Ising asymmetric ladder, with J₁, J₂, J₃, J₄, J₅ and h

Each cell of an infinite asymmetric ladder has spins a and b, each ±1. A prime marks a spin of the previous cell. The energy is the sum over cells of w = J₁ab + J₂aa′ + J₃bb′ + J₄ab′ + J₅aba′b′ − h(a + b). Bound the least energy per cell, E₀, over all sequences, for (J₁, J₂, J₃, J₄, J₅, h) = (3, 3, 3, 3, 2, 5), (−1, −2, −2, 2, 2, 1) and (2, 5, −4, 3, −2, 9).

Write a cell (a, b) as U = ++, X = +−, Y = −+ or D = −−. A sequence is a walk v → v′ on 4 states, the last cell, and w(x) is the cost of appending x. For any function u, u(v′) − u(v) telescopes, so E₀ ≥ min [w + u(v′) − u(v)] over all steps. Any cycle's mean cost is an upper bound, and the best u reaches the minimum mean cycle.

For (3, 3, 3, 3, 2, 5), no step is cheaper than appending U to D, so E₀ ≥ 3 − 3 − 3 − 3 + 2 − 10 = −14. Let fₖ(v) = min [w + fₖ₋₁(v′)], with f₀ = 0, be the least cost of k steps from v.

v | w(U) | w(X) | w(Y) | w(D) | f₁ | f₂ | f₃ | f₄
U | 4 | −2 | −8 | 6 | −8 | −14 | −24 | −32
X | −12 | 2 | −4 | 14 | −12 | −20 | −26 | −36
Y | −6 | −4 | 2 | 8 | −6 | −16 | −24 | −30
D | −14 | −8 | −2 | 24 | −14 | −22 | −28 | −38

Cutting the walk into free pieces of k steps gives E₀ ≥ min fₖ/k = −14, −11, −28/3, −19/2. Karp's algorithm finds the cycle (UYX), which gives E₀ ≤ −8, leaving gaps of 19%, 9.4%, 4.2%, 4.7%. Gaps are relative to the full range of the energy per cell, from the minimum to the maximum mean cycle, 32. Take u = min [fₖ + 8k] over k = 0 to 4. Then no excess Δ = w + u(v′) − u(v) + 8 is negative:

v | u | Δ(U) | Δ(X) | Δ(Y) | Δ(D)
U | 0 | 12 | 2 | 0 | 8
X | −4 | 0 | 10 | 8 | 20
Y | 0 | 2 | 0 | 10 | 10
D | −6 | 0 | 2 | 12 | 32

Δ vanishes along X → U → Y → X, which repeats (UYX), so E₀ = (−J₁ − J₂ − J₃ − J₄ − J₅ − 2h)/3 = −8. No other cycle ties. A cheapest fault, …(UYX) UX (UYX)…, pays 2 on U → X. Now vary h ≥ 0 alone. As E₀ is concave, certificates at the crossings and limits (not shown) prove the whole table.

a ground state | E₀ | range
(UYDX) | −5 | 0 ≤ h ≤ 1/2
(UYX) | (−14 − 2h)/3 | 1/2 ≤ h ≤ 8
(UX) | −2 − h | 8 ≤ h ≤ 16
(U) | 14 − 2h | h ≥ 16

For (−1, −2, −2, 2, 2, 1), no step is cheaper than appending U to X, so E₀ ≥ −1 − 2 + 2 − 2 − 2 − 2 = −7.

v | w(U) | w(X) | w(Y) | w(D) | f₁ | f₂ | f₃ | f₄
U | −3 | 1 | −3 | 5 | −3 | −6 | −9 | −16
X | −7 | −3 | 9 | 1 | −7 | −10 | −13 | −16
Y | −3 | 9 | −3 | −3 | −3 | −6 | −13 | −16
D | 1 | −3 | 1 | 1 | −3 | −10 | −13 | −16

So E₀ ≥ min fₖ/k = −7, −5, −13/3, −4. Karp's algorithm finds the cycle (UYDX), which gives E₀ ≤ −4, leaving gaps of 23%, 7.7%, 2.6%, 0. Gaps are relative to the full range, 13. Take u = min [fₖ + 4k] over k = 0 to 4. Then no excess Δ = w + u(v′) − u(v) + 4 is negative:

v | u | Δ(U) | Δ(X) | Δ(Y) | Δ(D)
U | 0 | 1 | 2 | 0 | 7
X | −3 | 0 | 1 | 15 | 6
Y | −1 | 2 | 11 | 1 | 0
D | −2 | 7 | 0 | 6 | 5

Δ vanishes along X → U → Y → D → X, which repeats (UYDX), so E₀ = −J₄ − J₅ = −4. No other cycle ties. A cheapest fault, …(UYDX) X (UYDX)…, pays 1 on X → X. Now vary J₃ alone.

a ground state | E₀ | range
(U) | J₃ − 1 | J₃ ≤ −3
(UYDX) | −4 | −3 ≤ J₃ ≤ −1
(UX) | −5 − J₃ | J₃ ≥ −1

For (2, 5, −4, 3, −2, 9), no step is cheaper than appending U to D, so E₀ ≥ 2 − 5 + 4 − 3 − 2 − 18 = −22.

v | w(U) | w(X) | w(Y) | w(D) | f₁ | f₂ | f₃ | f₄
U | −14 | 12 | −12 | 14 | −14 | −32 | −46 | −64
X | −8 | −6 | −2 | 16 | −8 | −22 | −40 | −54
Y | −20 | −2 | −6 | 28 | −20 | −34 | −52 | −66
D | −22 | −12 | 12 | 22 | −22 | −36 | −54 | −68

So E₀ ≥ min fₖ/k = −22, −18, −18, −17. Karp's algorithm finds the cycle (UY), which gives E₀ ≤ −16, leaving gaps of 16%, 5.3%, 5.3%, 2.6%. Gaps are relative to the full range, 38. Take u = min [fₖ + 16k] over k = 0 to 4. Then no excess Δ = w + u(v′) − u(v) + 16 is negative:

v | u | Δ(U) | Δ(X) | Δ(Y) | Δ(D)
U | 0 | 2 | 28 | 0 | 24
X | 0 | 8 | 10 | 10 | 26
Y | −4 | 0 | 18 | 10 | 42
D | −6 | 0 | 10 | 30 | 38

Δ vanishes along Y → U → Y, which repeats (UY), so E₀ = J₃ − J₂ − J₅ − h = −16. No other cycle ties. A cheapest fault, …(UY) UUY (UY)…, pays 2 on U → U. Now vary J₄ alone.

a ground state | E₀ | range
(U) | J₄ − 17 | J₄ ≤ 1
(UY) | −16 | 1 ≤ J₄ ≤ 13
(X) | −3 − J₄ | J₄ ≥ 13